Ground-state energy of a 5:1 mixture of point ions with Z = 1 and 5 in 3 dimensions

Classical point ions of the species P and Q, with charges Z = 1 and 5, fill space in the proportions 5:1. The pair energy is Z_i Z_j/r. A rigid background of charge density −1 neutralizes them, so a formula unit takes the volume 10. Bound E₀, the infimum of the energy per formula unit P₅Q over all periodic arrangements, with any cell.

Bounds are rounded outwards (lower ones down, upper ones up). Gaps and other differences come from the printed bounds.

Spread each charge over a ball of radius a. That can only lower the repulsions, and the smeared system's field energy is nonnegative. Undoing the self-energy and the change in the background's attraction leaves −3Z²/(5a) − 2πZa²/5 per particle (Onsager, Lieb and Narnhofer). With one radius for all, the best volume is ΣZ²/ΣZ = 30/10, so a = 0.8947 and E₀ ≥ −30.18 (bounds use the unrounded a). It's better to let each cover just the background that it neutralizes, which gives −0.9Z²/a:
species | a | bound per particle | number
P | 0.62035 | −1.450793 | 5
Q | 1.0608 | −21.210719 | 1
The sum is E₀ ≥ −28.4647.

Neutral crystals can coexist as thick slabs, and their energies add. The table gives Ewald energies per particle. It has the pure crystals and the best compounds tried (overall or for this composition), whose free parameters are tuned within a range.
formula | structure type | if unmixed | change | value, at most
P | bcc | – | – | −1.444230
Q | bcc | – | – | −21.114781
PQ | rock salt | −11.279506 | 0.0034 | −11.276112
P₂Q | AlB₂ (c/a = 1.03) | −8.001080 | −0.024 | −8.025538
P₅Q | CaCu₅ (c/a = 0.75) | −4.722655 | 0.0015 | −4.721158
P₁₃Q | NaZn₁₃ | −2.849269 | −0.0060 | −2.855262
The lowest combination with the right composition is (8/11) P₂Q + (3/11) P₁₃Q, with E ≤ −28.41217. Here P₂Q is P6/mmm with a = 1.988 and c/a = 1.028, Q at (0, 0, 0), P at (1/3, 2/3, 1/2). Here P₁₃Q is Fm-3c with a = 5.241, Q at (1/4, 1/4, 1/4), P at (0, 0, 0) and (0, 0.179, 0.114). This state is 0.05253 above the better smearing bound. Overlaps account (from unrounded values) for 4.4% (P–P), 16.3% (P–Q) and 2.4% (Q–Q), and field energy for the rest.

More generally, replace each pair energy by a smooth h_ij(r) that is no larger. If the matrix of Fourier transforms ĥ_ij(k) is positive semidefinite, the sum of h over all pairs and self-pairs is a sum of squares over k, so keeping k = 0 alone gives E₀ ≥ [Σ n_i n_j ∫(h_ij − v_ij)/10 − Σ n_i h_ii(0)]/2, where n = 5, 1 and v_ij is the true pair energy. A semidefinite program takes h_ij as a Gaussian-smoothed pair energy plus a polynomial in r² times a Gaussian, and interval arithmetic verifies it. Its dual is the relaxed optimum, a set of neighbour shells (uncertified, and counted only above 0.02 neighbours) that no crystal need have. The uniform balls aren't among these functions, which is why a low degree can do worse. The table has the nearest shell of each kind of pair. Gaps are relative to the size of the upper bound.
method | P around P | Q around P | Q around Q | lower bound | gap | seconds (per Gaussian width)
one radius | – | – | – | −30.18 | 6.2% | –
own radii | – | – | – | −28.4647 | 0.18% | –
degree 3 | 17.3 at 1.20 | 0.38 at 1.65 | 37.8 at 2.21 | −28.666 | 0.89% | 0.8
degree 7 | 7.4 at 1.13 | 3.78 at 1.57 | 5.38 at 2.02 | −28.4471 | 0.12% | 1.1
degree 15 | 6.88 at 1.13 | 3.97 at 1.56 | 3.72 at 1.99 | −28.4303 | 0.064% | 1.9
degree 25 | 6.72 at 1.13 | 4.05 at 1.56 | 3.49 at 1.99 | −28.42986 | 0.062% | 3.7
So −28.42986 ≤ E₀ ≤ −28.41217. For comparison, P₂Q has 3 P around P at 1.15, 6 Q around P at 1.54 and 6 Q around Q at 1.99; P₁₃Q has 1.85 P around P at 1.11, 1.85 Q around P at 1.54 and 6 Q around Q at 2.62.

Do the species mix? For one species with Z = 1 at density 1, the same method proves an energy ε of at least −1.4481065 per particle. By scaling, a fully separated state, whatever its crystals, has E ≥ Σ n Z^(5/3) ε ≥ −28.41198, and the pure crystals above give E ≤ −28.33593. The combination above is lower, so mixing saves between 0.00019 and 0.09393 per formula unit.